Ground-space overlaps and the gap of a spin-1 chain with a polarized valence bond

On an infinite chain with the spin-1 states |+⟩, |0⟩, |−⟩, Ω has amplitudes ⋯A(s₁)A(s₂)⋯, where
A(+) = [[0,10], [0,0]]
A(0) = [[2,0], [0,−3]]
A(−) = [[0,0], [−1,0]]
In H = Σhᵢ, each h projects 2 adjacent sites on the kernel of their density matrix in Ω. Bound the bulk gap Δ.

All bounds are rounded outwards (lower ones down, upper ones up). Percentages come from the printed bounds.

The entries of A(s₁)A(s₂) give the 2-site states that occur in Ω:
(1,1): −10|+−⟩ + 4|00⟩
(1,2): −30|+0⟩ + 20|0+⟩
(2,1): 3|0−⟩ − 2|−0⟩
(2,2): 9|00⟩ − 10|−+⟩
They span 4 of 9 dimensions. Products of length 2 span all 2×2 matrices and 3 sites have exactly 4 zero-energy states. So on any longer stretch those differ only by their end indices, and Ω is the infinite chain's only one.

Lower bounds. Let εₘ be the least nonzero level of m consecutive terms with open ends. Terms more than 1 apart commute, so their products are ≥ 0, and ‖h‖ ≤ 1. Squaring the block and adding its translates, as Knabe did, then gives Δ ≥ (mεₘ − 1)/(m − 1). Gosset and Mozgunov's weights j(m + 1 − j) on the terms give (28/27)(ε₆ − 3/28) at m = 6. A semidefinite program also finds a γ for which H² − γH splits into positive m-term pieces and positive distant products, so Δ ≥ γ.
m | largest matrix | εₘ ≥ | Knabe | Gosset–Mozgunov | unknowns in the program | γ | seconds
2 | 7 | 7/13 | 1/13 | 1/13 | 5 | 0.0801 | 0.02
3 | 19 | 0.4529 | 0.179 | 0.212 | 59 | 0.307 | 0.07
4 | 51 | 0.4136 | 0.218 | 0.254 | 525 | 0.3337 | 0.3
5 | 141 | 0.3925 | 0.240 | 0.273 | 4407 | 0.33533 | 19
6 | 393 | 0.3789 | 0.254 | 0.281 | – | not run | 0.3

The transfer map E(X) = ΣA(s)XA(s)ᵀ is [[4,100], [1,9]] on X₁₁,X₂₂ and −6 on X₁₂ (likewise transposed). From (x + 6)²(x² − 13x − 64) = 0 its top eigenvalue is λ = (13 + 5√17)/2, with left eigenvector L = diag(1, 12.81) and right R = diag(1, 0.1281). The next in modulus is −6, so the correlation length is 0.971.

Inner products of n-site ground states are entries of Eⁿ, here block by block:
E²: [[116,1300], [13,181]]; 36
E³: [[1764,23300], [233,2929]]; −216
They fix δ = ‖G_XY G_YZ − G_XYZ‖, where G projects on the zero-energy states of adjacent stretches X, Y, Z. Following Fannes, Nachtergaele and Werner, cover the chain by blocks XY of m terms, s = |X| = |Z| sites apart. Each is at least εₘ(1 − G), and those projectors add up to an operator with gap at least 1 − 2δ. Averaging over the s placements gives Δ ≥ (s/m)εₘ(1 − 2δ):
2+1+2 sites: δ ≤ 0.407, Δ ≥ (2/2)·7/13·0.186 ≥ 0.100
2+2+2 sites: δ ≤ 0.132, Δ ≥ (2/3)·0.4529·0.736 ≥ 0.222
3+2+3 sites: δ ≤ 0.129, Δ ≥ (3/4)·0.4136·0.742 ≥ 0.230
3+3+3 sites: δ ≤ 0.0461, Δ ≥ (3/5)·0.3925·0.9078 ≥ 0.213
4+3+4 sites: δ ≤ 0.0457, Δ ≥ (4/6)·0.3789·0.9086 ≥ 0.229
Nachtergaele's martingale method instead sorts an excitation by the leftmost site Z at which it leaves the ground space. If YZ has n sites and m terms, X is infinite and δ√n < 1, then Δ ≥ εₘ(1 − δ√n)²/m:
∞+2+1 sites: δ ≤ 0.141, δ√3 ≤ 0.245, Δ ≥ 7/13·0.755²/2 ≥ 0.153
∞+3+1 sites: δ ≤ 0.0505, δ√4 ≤ 0.101, Δ ≥ 0.4529·0.899²/3 ≥ 0.122
∞+4+1 sites: δ ≤ 0.018, δ√5 ≤ 0.041, Δ ≥ 0.4136·0.959²/4 ≥ 0.0950
∞+5+1 sites: δ ≤ 0.00643, δ√6 ≤ 0.016, Δ ≥ 0.3925·0.984²/5 ≥ 0.0760
∞+6+1 sites: δ ≤ 0.0023, δ√7 ≤ 0.007, Δ ≥ 0.3789·0.993²/6 ≥ 0.0622

One site has density matrix [[0.2886,0,0], [0,0.4228,0], [0,0,0.2886]]. A single mode Σₓe^(ikx)(Oₓ − ⟨O⟩)Ω is orthogonal to Ω, so Δ is at most its energy f/S, where f and S are the Fourier sums over all x of ⟨O₀†HOₓ⟩ and of the connected Cₓ = ⟨O₀†Oₓ⟩. Cₓ and S come from unrounded values. Leaving out each O that repeats a bound:
O | ⟨O⟩ | C₀, C₁, C₂ | f | k | S | Δ ≤
Sᶻ | 0 | 0.577, −0.354, 0.0802 | 0.3928 − 0.3928 cos k | π | 1.493 | 0.527
|+⟩⟨+| | 0.289 | 0.205, −0.0833, 0.0189 | 0.1964 − 0.09510 cos k | π | 0.4207 | 0.693
|+⟩⟨0| | 0 | 0.423, −0.103, 0.0368 | 0.4636 − 0.05947 cos k | π | 0.7432 | 0.704
|+⟩⟨−| | 0 | 0.289, 0, 0 | 0.4821 − 0.09510 cos k | 0 | 0.2886 | 1.35
|0⟩⟨+| | 0 | 0.289, −0.103, 0.0368 | 0.3068 − 0.1046 cos k | π | 0.6090 | 0.676
|0⟩⟨0| | 0.423 | 0.244, 0.0208, −0.00472 | 0.393 + 0.0124 cos k | 0 | 0.278 | 1.46
Optimizing a plane wave of one tensor that replaces the A's on 1, 2, 3, 4, 5 sites (8, 24, 72, 216, 648 parameters, 2 s) gives Δ ≤ 0.349, 0.33598, 0.33569, 0.33567, 0.33567 at k = π.

So 0.33533 ≤ Δ ≤ 0.33567, a width of 0.10% of the upper bound. Overlapping blocks reach 69% of the upper bound, and the martingale method 46%.